Free energy of the Ising ferromagnet in a field on a two-dimensional net with coordination 4 and 6

The infinite net has sites A, B and C in each cell (x,y). The bonds are A–A(1,0), A–B(1,0), A–B(1,−1), A–C, A–C(0,−1), B–C, B–C(0,−1) and their translates, where a bare letter means cell 0. Each site has a spin + or −, and δᵢⱼ is 1 for equal spins and 0 otherwise, while uᵢ is 1 for + and 0 for −. The Boltzmann weight has a factor (3/2)^δᵢⱼ for each bond and (4/3)^uᵢ for each site. Up to a shift of the energy's zero, that is H = −ΣJσᵢσⱼ − hΣσᵢ with βJ = 0.203 and βh = 0.144. Z sums these weights on a box of N sites with free boundaries. Bound p = lim (ln Z)/N, which is −βf per site.

Bounds are rounded outwards (lower ones down, upper ones up). Gaps and percentages come from the printed numbers.

Give the states +, − independent probabilities (6/7, 1/7) on A; (4/5, 1/5) on B and C. By Gibbs–Bogoliubov, p is at least any state's entropy plus its mean log weight, here 0.4703 + 1.6574 ln(3/2) + (86/105) ln(4/3), so p ≥ 1.3779.

Order the sites by y, then x, then letter, and write the weight as a product of one factor W per site, which depends on that site and on a few earlier ones, its shield. Summing over the last site turns its W into a number R(shield), and so on backwards, so each site multiplies Z by between min R and max R. Moving a positive factor from some sites in one W to their translates in another leaves p unchanged, and can make R more even. Each site is numbered 0, and its shield 1, 2, … is the first k of its list, but always includes those before the semicolon, with which it interacts.
A: A(−1,0), B(1,−1), C(0,−1); C(1,−1), B(2,−1), C(2,−1), B(3,−1), C(−1,0), C(3,−1), B(4,−1), C(−2,0)
B: A(−1,0), C(0,−1); C(−1,0), A, C(−2,0), B(−1,0), C(1,−1), C(−3,0), B(−2,0), C(2,−1), B(2,−1)
C: B, A; C(−1,0), C(1,−1), C(−2,0), B(−1,0), C(2,−1), B(2,−1), C(−3,0), B(−2,0), C(3,−1)

With nothing moved, only the sites that interact with site 0 matter.
A: W = (3/2)^(δ₀₁ + δ₀₂ + δ₀₃) · (4/3)^u₀, so R(+++) = 9/2 + 1 = 11/2, R(++−) = R(+−+) = R(−++) = 3 + 3/2 = 9/2, R(+−−) = R(−+−) = R(−−+) = 2 + 9/4 = 17/4, R(−−−) = 4/3 + 27/8 = 113/24.
B: W = (3/2)^(δ₀₁ + δ₀₂) · (4/3)^u₀, so R(++) = 3 + 1 = 4, R(+−) = R(−+) = 2 + 3/2 = 7/2, R(−−) = 4/3 + 9/4 = 43/12.
C: W = (3/2)^(δ₀₁ + δ₀₂) · (4/3)^u₀, so R(++) = 3 + 1 = 4, R(+−) = R(−+) = 2 + 3/2 = 7/2, R(−−) = 4/3 + 9/4 = 43/12.
Hence 17/4 × 7/2 × 7/2 ≤ e^(3p) ≤ 11/2 × 4 × 4, and 1.317 ≤ p ≤ 1.493.

At k = 2, move factors from 1 of A to 0 of A; 2 of A to 0 of B; 3 of A to 0 of C; 1 of B to 0 of A; 2 of B to 0 of C; 2 of C to 0 of A and 1 of C to 0 of B.
A: W = (3/2)^(δ₀₁ + δ₀₂ + δ₀₃) · (4/3)^u₀ · (9/8)^(u₀ − u₁ − u₂ − u₃) · (10/9)^(2u₀), so R(+++) = 3200/729 + 512/729 = 3712/729, R(++−) = R(+−+) = R(−++) = 800/243 + 32/27 = 1088/243, R(+−−) = R(−+−) = R(−−+) = 200/81 + 2 = 362/81, R(−−−) = 50/27 + 27/8 = 1129/216.
B: W = (3/2)^(δ₀₁ + δ₀₂) · (4/3)^u₀ · (9/8)^u₀ · (9/10)^(−u₀ + u₁ + u₂), so R(++) = 243/80 + 81/100 = 1539/400, R(+−) = R(−+) = 9/4 + 27/20 = 18/5, R(−−) = 5/3 + 9/4 = 47/12.
C: W = (3/2)^(δ₀₁ + δ₀₂) · (4/3)^u₀ · (9/8)^u₀ · (10/9)^(u₀ − u₁ − u₂), so R(++) = 243/80 + 81/100 = 1539/400, R(+−) = R(−+) = 9/4 + 27/20 = 18/5, R(−−) = 5/3 + 9/4 = 47/12.
Hence 362/81 × 18/5 × 18/5 ≤ e^(3p) ≤ 1129/216 × 47/12 × 47/12, and 1.353 ≤ p ≤ 1.462.

Next, arbitrary moved factors are optimized for each side separately, the lower one by a local search. The upper bound is then the Markov entropy decomposition, which replaces the entropy per site by that of a site given its shield. Gaps are relative to Δ = p − 1.3100, the gain over uniformly random states, which is 0.0915 at the midpoint of the best bounds.
k | shield states | p ≥ | p ≤ | gap/Δ | time
2 | 16 | 1.390 | 1.447 | 62% | 0.2 s
3 | 24 | 1.391 | 1.430 | 43% | 0.2 s
4 | 48 | 1.397 | 1.412 | 16% | 0.2 s
5 | 96 | 1.3993 | 1.4068 | 8.2% | 0.2 s
7 | 384 | 1.4006 | 1.4031 | 2.7% | 0.4 s
9 | 1,536 | 1.40112 | 1.40194 | 0.90% | 4 s
11 | 6,144 | 1.40124 | 1.40167 | 0.47% | 76 s

Adding C(1,−1) for A, A for B and C(1,−1) for C at k = 4 divides the gap by 2.6, while adding C(−1,0) for B and C(−1,0) for C at k = 3 removes 32% of it. The Bethe approximation, 1.3999, lies 1.5% of Δ below the best lower bound. At k = 7, the upper bound is 1.493 with nothing moved, 1.4470 with one-site factors, 1.4050 with pairs, 1.4032 with triples and 1.4031 with four-site factors, as with all factors.

The local distribution that attains the k = 11 upper bound has, uncertified, ⟨δᵢⱼ⟩ = 0.696 and ⟨uᵢ⟩ = 0.747, against 0.710 and 0.819 in the product state. With the weight (4/3)^(uᵢ) changed to w^(uᵢ), w = 80/63 gives p ≤ 1.36594 and w = 7/5 gives p ≤ 1.43875. As p is convex in ln w, with slope ⟨uᵢ⟩, chords to p ≥ 1.40124 prove 0.723 ≤ ⟨uᵢ⟩ ≤ 0.769, averaged over sites.